Certifying the spin gap of an acyclic C₁₁H₁₃ radical in the Hubbard model

The molecule is C₁₁H₁₃, with the SMILES [CH2]C(C=CC=C)=C(C=C)C=C. Its 11 carbons, numbered in that order, have one π orbital each, and the 10 bonds are 1–2–3–4–5–6, 7–8–9, 10–11, 2–7 and 7–10. The Hamiltonian is H = −t Σ hᵢⱼ + U Σ nᵢ↑nᵢ↓, where hᵢⱼ = Σσ (c†ᵢσ cⱼσ + h.c.) hops along a bond. Here t = 1 and U = 3, so energies are in units of t.

For 11 π electrons in this finite lattice model, E(S) is the lowest energy with total spin S. Which spin lies lowest, and by how much?

Bounds are rounded outwards (lower ones down, upper ones up). Gaps and percentages come from the rounded numbers.

The Hückel levels are ±2.154, ±1.650, ±1.188, ±1, ±0.474 and 0, so 11 free electrons leave an open shell, with one in the orbital at 0. That level is spanned by |1⟩ − |7⟩ + |9⟩ + |11⟩. Atoms 1, 3, 5, 7, 9 and 11 form one sublattice, against five in the other, so Lieb's theorem gives S = 1/2, but not the size of the gap. The table has the first four of the six possible spins.

S | multiplets | free electrons | E(S) ≤ (Lanczos vector)
1/2 | 104,544 | −12.93 | −6.988
3/2 | 81,675 | −11.98 | −6.499
5/2 | 24,200 | −9.98 | −5.406
7/2 | 2,904 | −7.61 | −4.109

The trial states suggest Δ = E(3/2) − E(1/2) ≈ 0.489, but a positive lower bound on Δ needs a lower bound on E(3/2) above −6.988. We minimize ⟨H⟩ over moments for which ⟨A†B⟩ is a positive semidefinite matrix, and verify the dual solution in interval arithmetic. The sector enters as ⟨A†Z⟩ = 0 for Z = Σnᵢ − 11 and the total Sᶻ − S and S⁺, which annihilate a multiplet's top state. Moments are averaged over particle–hole conjugation and the symmetry (8↔10, 9↔11). Rung 0 draws A and B from 1, cᵢσ, nᵢ, nᵢ↑nᵢ↓, cᵢ↑cᵢ↓ and the spins Sᵢ, and each later rung adds a family, all together with adjoints, spin-rotated images and i ↔ j.

rung | added | moments | seconds | E(1/2) ≥ | E(3/2) ≥ | Δ ≥ | Δ ≤
0 | – | 328 and 328 | 0.5 | −12.933 | −11.985 | −4.997 | 6.434
1 | nᵢ↓cᵢ↑ on the 11 atoms | 443 and 443 | 0.7 | −7.669 | −7.079 | −0.091 | 1.170
2 | Sᶻᵢcⱼ↑ + S⁻ᵢcⱼ↓ on the 10 bonds | 814 and 814 | 3.1 | −7.261 | −6.715 | 0.273 | 0.762
3 | Sᶻᵢcₖ↑ + S⁻ᵢcₖ↓ on the 11 pairs i, k two bonds apart | 1461 and 1461 | 10 | −7.141 | −6.664 | 0.324 | 0.642
4 | c†ᵢσ cⱼσ′ and cᵢσ cⱼσ′ on the 10 bonds | 1903 and 1903 | 19 | −7.134 | −6.656 | 0.332 | 0.635
5 | c†ⱼ↓cᵢ↑cᵢ↓ on the 10 bonds | 2603 and 2603 | 37 | −7.114 | −6.612 | 0.376 | 0.615
6 | nᵢcⱼ↑ on the 10 bonds | 3475 and 3475 | 80 | −7.079 | −6.581 | 0.407 | 0.580

Rung 2 is the first to prove Δ > 0, and the last bracket is 35% as wide as the expected gap. For the other spins, rung 1 without the condition on S⁺ gives E(S) ≥ −6.028 for all S ≥ 5/2. So the ground state is a doublet, and these bounds put every other spin at least 0.407 higher. The differences of each rung's two lower bounds, 0.590, 0.546, 0.477, 0.478, 0.502 and 0.498 from rung 1 on, are only estimates. At rung 4, a rotation-invariant mixture with only ⟨S²⟩ ≥ 15/4 has 913 moments and gives E(3/2) ≥ −7.159, a loss of 0.503. Keeping Sᶻ = 3/2 but dropping the condition on S⁺ gives −6.656, with no loss at these digits.

Some uncertified moments at rung 6, beside the symmetry-averaged trial states', are:

moment | S = 1/2, optimum | S = 1/2, trial | S = 3/2, optimum | S = 3/2, trial
⟨Sᶻ₁⟩ | 0.189 | 0.190 | 0.358 | 0.361
⟨Sᶻ₂⟩ | −0.051 | −0.068 | −0.043 | −0.071
⟨Sᶻ₃⟩ | 0.036 | 0.039 | 0.215 | 0.249
⟨Sᶻ₄⟩ | −0.020 | −0.039 | 0.157 | 0.168
⟨Sᶻ₅⟩ | 0.012 | 0.017 | 0.013 | −0.001
⟨Sᶻ₆⟩ | −0.005 | −0.031 | 0.325 | 0.354
⟨Sᶻ₇⟩ | 0.149 | 0.187 | 0.178 | 0.205
⟨Sᶻ₈⟩ | −0.060 | −0.079 | −0.057 | −0.085
⟨h₁₂⟩ | 1.185 | 1.253 | 0.936 | 0.972
⟨h₂₃⟩ | 0.825 | 0.763 | 1.105 | 1.122
⟨h₂₇⟩ | 0.858 | 0.827 | 0.796 | 0.762
⟨h₃₄⟩ | 1.321 | 1.361 | 0.743 | 0.638
⟨h₄₅⟩ | 0.860 | 0.809 | 1.220 | 1.275
⟨h₅₆⟩ | 1.401 | 1.452 | 0.953 | 0.928
⟨h₇₈⟩ | 0.904 | 0.882 | 0.921 | 0.904
⟨h₈₉⟩ | 1.353 | 1.375 | 1.300 | 1.353
electrons per orbital at −1.000 | 1.792 | 1.794 | 1.764 | 1.790
electrons per orbital at −0.474 | 1.649 | 1.689 | 1.089 | 1.044
electrons per orbital at 0.000 | 1.000 | 1.000 | 1.000 | 1.000
electrons per orbital at 0.474 | 0.352 | 0.311 | 0.911 | 0.956
electrons per orbital at 1.000 | 0.208 | 0.206 | 0.236 | 0.210

For other values of U the first rungs give these lower bounds on Δ.

U | E(1/2) ≤ | E(3/2) ≤ | difference | rung 1 | rung 2 | rung 3 | rung 4
1 | −10.485 | −9.743 | 0.742 | 0.602 | 0.686 | 0.699 | 0.702
2 | −8.517 | −7.920 | 0.597 | 0.215 | 0.452 | 0.483 | 0.490
4 | −5.828 | −5.419 | 0.409 | −0.285 | 0.150 | 0.223 | 0.231
8 | −3.337 | −3.102 | 0.235 | −0.443 | −0.035 | 0.093 | 0.096
16 | −1.739 | −1.617 | 0.122 | −0.303 | −0.056 | 0.053 | 0.055